Four bosons in a quartic double well, in one dimension

Four bosons (ħ = m = 1) move in the continuum on the whole line, in the potential v(x) = 0.25x⁴ − 0.5x² + 0.1x. They have the Gaussian repulsion w(r) = exp(−r²). E is the lowest level, and E′ the second level.

Bounds, including those on v, orbital energies and Onsager's cost, are rounded outwards (lower ones down, upper ones up); a tiny safety margin can shift even round values. Gaps and the percentage recovered come from the printed numbers.

Cutting the line at ±4 with Neumann conditions can only lower E, and v ≥ 55.599 outside. With one, two, three or four particles out there, their repulsion dropped and the rest bounded as below, the energy is at least 1.739 + 55.599 = 57.338, 0.725 + 2 × 55.599 = 111.923, 0.138 + 3 × 55.599 = 166.935 or 4 × 55.599 = 222.396. So a lower bound for |x| < 4 holds on the whole line, up to 57.338.

Inside the cuts, orbitals 1 to 3 have energies of at least 0.138, 0.875, 2.127. Dropping w gives E ≥ 4 × 0.138 = 0.552.

Onsager: w is positive definite, so the four particles with countercharges 1, 0.8, 1.1 and 0.9 at −1.25, −0.5, 0.25 and 1.25 have energy ≥ 0, self-terms included. In place of their repulsion, v gains w(|x + 1.25|) + 0.8w(|x + 0.5|) + 1.1w(|x − 0.25|) + 0.9w(|x − 1.25|), at a cost of ½(4 + 1² + 0.8² + 1.1² + 0.9²)w(0) + 1.68w(0.75) + 0.99w(1) + 1.1w(1.5) + 0.72w(1.75) + 0.9w(2.5) ≤ 5.303. The new levels inside the cuts give E ≥ 4 × 1.893 − 5.303 = 2.269, recovering 66% of w's effect (about 2.61).

A preliminary trial state gives E ≤ 3.17. Bazley's inequality w ≥ P[P(w + c)⁻¹P]⁻¹P − c holds for any projection P and shift c > 0. If P keeps the orbital products with energy under the cutoff 3.17 + 6c, all others stay at or above 3.17, and a finite matrix gives the bound. Projected singly, the pairs in the orbitals (1,1,1,1), even or odd under exchange, would trade means for harmonic means:
pair | number | ⟨w⟩ | 1/⟨1/(w + 0.2)⟩ − 0.2
(1,1) even | 6 | 0.517 | 0.305
First order is about 0.552 + 6 × 0.517 ≈ 3.654. The cutoff 4.37 keeps nine states and gives 2.881. The best trial state's main configurations in the first eight orbitals have these uncertified weights.
orbitals | energy | in that matrix's lowest state | in the best trial state
(1,1,1,1) | 4 × 0.138 = 0.552 | 0.8260 | 0.7803
(1,1,1,3) | 3 × 0.138 + 2.127 = 2.541 | 0.0871 | 0.1083
(1,1,2,2) | 2 × 0.138 + 2 × 0.875 = 2.026 | 0.0618 | 0.0818
(1,1,1,2) | 3 × 0.138 + 0.875 = 1.289 | 0.0209 | 0.0205
(2,2,2,2) | 4 × 0.875 = 3.500 | 0.0021 | 0.0038
(1,2,2,2) | 0.138 + 3 × 0.875 = 2.763 | 0.0012 | 0.0015
(1,1,2,3) | 2 × 0.138 + 0.875 + 2.127 = 3.278 | 0.0007 | 0.0008
all others | – | 0.0002 | 0.0030

Rayleigh–Ritz with walls at ±4 gives upper bounds, and gaps are relative to w's effect, 2.61.
c | cutoff | Neumann states | lower | upper | gap | time
0.2 | 4.37 | 9 | 2.88 | 3.18 | 11% | 20 ms
0.7 | 7.37 | 23 | 3.140 | 3.166 | 1.0% | 30 ms
1.5 | 12.17 | 67 | 3.16104 | 3.16197 | 0.036% | 30 ms
3 | 21.17 | 235 | 3.161802 | 3.161818 | 0.00061% | 60 ms
At the fixed cutoff 12.17, c = 0.075 gives 3.15479, c = 0.75 gives 3.16034, c = 1.5 gives 3.16104 and c = 1.65 gives only the omitted states' 12.17 − 6 × 1.65 = 2.27. Altogether 3.161802 ≤ E ≤ 3.161818.

The same method encloses the other states.
state | bound without w (inside the cuts) | main orbitals and weight | lower | upper | minus E
second level | 1.289 | (1,1,1,2), 72% | 4.185208 | 4.185226 | [1.023390, 1.023424]
third level | 2.026 | (1,1,2,2), 44% | 4.9559096 | 4.9559143 | [1.7940916, 1.7941123]

Other repulsions give:
w | E | E′ − E
0.1 exp(−r²) | [0.85703, 0.85705] | [0.76806, 0.76809]
0.25 exp(−r²) | [1.29260, 1.29261] | [0.81572, 0.81574]
0.5 exp(−r²) | [1.96713, 1.96715] | [0.89299, 0.89302]
1.5 exp(−r²) | [4.21162, 4.21166] | [1.12644, 1.12652]